Bazley's bounds for two particles on a sphere, with Rydberg-dressed repulsion

Two spin-½ fermions on the surface of a sphere in ℝ³ have H = −½(∇₁² + ∇₂²) + V, with V = 20/(1 + r⁶) along the chord r, for unit radius. E is the lowest level of symmetry ³D°, whose states are functions of r times (x₁y₂ − x₂y₁)(z₁ + z₂) + (x₁z₂ − x₂z₁)(y₁ + y₂).

Bounds are rounded outwards (lower ones down, upper ones up). Gaps come from the printed numbers.

Write the state as f(r) times the free state with orbital momenta 1 and 2. On f, H = 4 + K + V, and means ⟨…⟩ have the weight r³(4 − r²)² on [0, 2]. Here Krᵏ = ¼k(k + 8) rᵏ − k(k + 2) rᵏ⁻², so Kr² = −8 + 5r². ⟨Krᵏ⟩ = 0 gives ⟨r²⟩ = 8/5, ⟨r⁴⟩ = 16/5, ⟨r⁶⟩ = 256/35, ⟨r⁸⟩ = 128/7 and ⟨r¹⁰⟩ = 1024/21.

K has eigenfunctions f₀ = 1 and f₁ = 1 − (5/8)r², at 0 and 5, and ⟨f₁²⟩ = ⟨1 − (5/4)r² + (25/64)r⁴⟩ = 1 − 2 + 5/4 = 1/4. If P projects on the first n, Schwarz's inequality gives Bazley's V ≥ P(PV⁻¹P)⁻¹P. K plus this smaller operator is an n × n matrix with all other levels untouched, so its levels are lower bounds. V⁻¹ = (1 + r⁶)/20 needs
⟨f₀|1 + r⁶|f₀⟩ = ⟨1 + r⁶⟩ = 1 + 256/35 = 291/35
⟨f₀|1 + r⁶|f₁⟩ = ⟨1 − (5/8)r² + r⁶ − (5/8)r⁸⟩ = 1 − 1 + 256/35 − 80/7 = −144/35
⟨f₁|1 + r⁶|f₁⟩ = ⟨1 − (5/4)r² + (25/64)r⁴ + r⁶ − (5/4)r⁸ + (25/64)r¹⁰⟩ = 1577/420.
Normalized, V⁻¹ ≈ [[0.4157, −0.4114], [−0.4114, 0.7510]], which is inverted before rounding.
n = 1 gives the level 20/(291/35) ≈ 2.405 < 5, so E − 4 ≥ 2.405.
For n = 2, inverting and adding K gives [[5.255, 2.879], [2.879, 7.909]], with lowest eigenvalue 6.582 − √(1.327² + 2.879²) ≈ 3.412 < 12, so E − 4 ≥ 3.411.

Rayleigh–Ritz in the same functions gives upper bounds. Here are the bounds on E − 4, with gaps relative to V's shift of this level, about 3.47.
n | lower | upper | gap
1 | 2.405 | 6.613 | 121%
2 | 3.411 | 3.526 | 3.3%
4 | 3.459 | 3.476 | 0.49%
8 | 3.474108 | 3.474190 | 0.0024%
16 | 3.4741878623 | 3.4741878675 | 1.5×10⁻⁷%
Altogether 7.4741878623 ≤ E ≤ 7.4741878675.